Delsarte–Yudin bounds for 50 axes on ℝP² with the frame potential (1 − r²)^(9/2)

N = 50 undirected axes in ℝ³ act as classical particles. Two at an angle θ have the distance r = sin θ. The energy E sums (1 − r²)^(9/2) over all 1225 pairs, and E₀ is its minimum. Particles may coincide.

Bounds, including those on the energy's second difference in N, are rounded outwards (lower ones down, upper ones up). Gaps and the slack on the trial come from the printed bounds, and shares of the slack are rounded so that they add up.

With t = cos²θ, a pair has f(t) = t^(9/2). The zonal polynomials of ℝP² are P₁ = (3t − 1)/2, P₂ = (35t² − 30t + 3)/8, P₃ = (231t³ − 315t² + 105t − 5)/16, P₄ = (6435t⁴ − 12012t³ + 6930t² − 1260t + 35)/128, P₅ = (46189t⁵ − 109395t⁴ + 90090t³ − 30030t² + 3465t − 63)/256, … By the addition theorem, each structure factor S_k = 1 + (1/25) Σ_pairs P_k(t) is a sum of squares. For h = Σ c_k P_k,
E = 1250 c₀ − 25 h(1) + Σ_pairs (f − h) + 25 Σ_(k≥1) c_k S_k,
so E₀ ≥ 1250 c₀ − 25 h(1) if h ≤ f and c₁, c₂, … ≥ 0. Numerically f = 0.100 + 0.375 P₁ + 0.338 P₂ + 0.152 P₃ + 0.0332 P₄ + 0.00205 P₅ − 0.000111 P₆ + (1.61×10⁻⁵) P₇ − (3.52×10⁻⁶) P₈ + … The negative P₆ term rules out h = f.

Linear programs find h, and interval arithmetic proves h ≤ f. The dual optimum (uncertified) gives a particle w partners at each contact point t, and its first negative S_k shows the least degree worth trying next.
degree | t (w) with w ≥ 0.01 | f(t) | lower bound | next S_k ≤ −0.002 (k ≤ 30) | seconds
1 | 0.32 (49) | 0.006 | 7.2 | S₂ = −17 | 0.05
2 | 0 (21.7), 0.574 (27.3) | 0, 0.082 | 56.2 | S₃ = −14 | 0.05
3 | 0.11 (31.8), 0.708 (17.2) | 5×10⁻⁵, 0.211 | 90.92 | S₄ = −12 | 0.05
4 | 0 (13.8), 0.274 (23.3), 0.781 (11.9) | 0, 0.003, 0.329 | 99.479 | S₅ = −9.6 | 0.06
5 | 0 (12.2), 0.22 (21.6), 0.689 (13.8), 1 (1.4) | 0, 0.001, 0.187, 1 | 99.9592 | S₇ = −3.2 | 0.06
7 | 0.008 (13.6), 0.234 (20.6), 0.695 (13.5), 1 (1.3) | 4×10⁻¹⁰, 0.001, 0.195, 1 | 99.9655 | S₈ = −2.5 | 0.06
9 | 0.004 (12.4), 0.177 (11.5), 0.287 (10.7), 0.701 (13.2), 1 (1.3) | 2×10⁻¹¹, 0.0004, 0.004, 0.202, 1 | 99.9671 | S₁₄ = −0.63 | 0.07
14 | 0 (6.1), 0.009 (6.4), 0.179 (11.7), 0.289 (10.4), 0.701 (13.2), 1 (1.3) | 0, 6×10⁻¹⁰, 0.0004, 0.004, 0.202, 1 | 99.9671 | S₁₅ = −0.027 | 0.09
30 | 0 (6.2), …, 0.215 (0.85), 0.289 (10.2), 0.701 (13.2), 1 (1.3) | 0, …, 0.001, 0.004, 0.202, 1 | 99.9671 | – | 0.1

The best of 278 descents puts the particles on 34 sites, to within r = 0.02: 16 sites holding 2 and 18 sites holding 1. Between sites t runs from 0 to 0.98. Its S_k start 9×10⁻⁸, 4×10⁻⁷, 1.0×10⁻⁶, 1.9×10⁻⁵, 0.0023, 5.9, 0.91, 1.5. Its verified energy gives 99.9671 ≤ E₀ ≤ 99.9842. Random positions average 122.50, so the correlation energy (the amount that the upper bound saves) is 22.52. Relative to the correlation energy, the gap is 412% at degree 1, 194% at 2, 40% at 3, 2.2% at 4, 0.11% at 5, 0.083% at 7, 0.076% at 9, 0.076% at 14 and 0.076% at 30.

A short certificate is exactly
h = 0.09997 + 0.37491 P₁ + 0.33743 P₂ + 0.1523 P₃ + 0.03319 P₄ + 0.00211 P₅ + 0.00008 P₇,
with h ≤ f proved on 13 subintervals. It has h(1) = 0.99999 against f(1) = 1, so E₀ ≥ 99.9627. Its slack on the trial is 0.0215. From unrounded values, the S_k supply 9.2% of that, including S₇ (8.5%). The table shares out the rest, assigning the trial's pairs to the nearest local minimum of f − h.
t | P₁, P₂, P₃, P₄, P₅, P₇ | f | h | pairs | share of slack
0.017 | −0.475, 0.313, −0.207, 0.121, −0.048, 0.067 | 1×10⁻⁸ | −0.000003 | 380 | 6.1%
0.23 | −0.155, −0.256, 0.331, −0.128, −0.136, −0.126 | 0.001342 | 0.001341 | 477 | 17.4%
0.694 | 0.541, −0.12, −0.415, −0.188, 0.197, 0.043 | 0.193249 | 0.193246 | 329 | 45.2%
1 | 1, 1, 1, 1, 1, 1 | 1.000000 | 0.999990 | 39 | 22.1%

The same h gives E₀ ≥ 0.049985N² − 0.499995N for every N.
N | lower | trial's sites × occupancy | upper
48 | 91.1656 | 18×2 + 12×1 | 91.1834
49 | 95.5142 | 15×2 + 19×1 | 95.5342
50 | 99.9627 | 16×2 + 18×1 | 99.9842
51 | 104.5112 | 16×2 + 19×1 | 104.5343
52 | 109.1597 | 18×2 + 16×1 | 109.1841
With the best bounds for 50, this puts E₀(51) − 2E₀(50) + E₀(49) between 0.057 and 0.135.

Must particles come close? If all pairs have r ≥ r₀, h ≤ f is only needed there, and degree 30 gives E ≥ 99.9684 for r₀ = 0.05, E ≥ 99.9726 for r₀ = 0.1 and E ≥ 99.9845 for r₀ = 0.2. The last exceeds the upper bound, so every ground state has a pair with r < 0.2.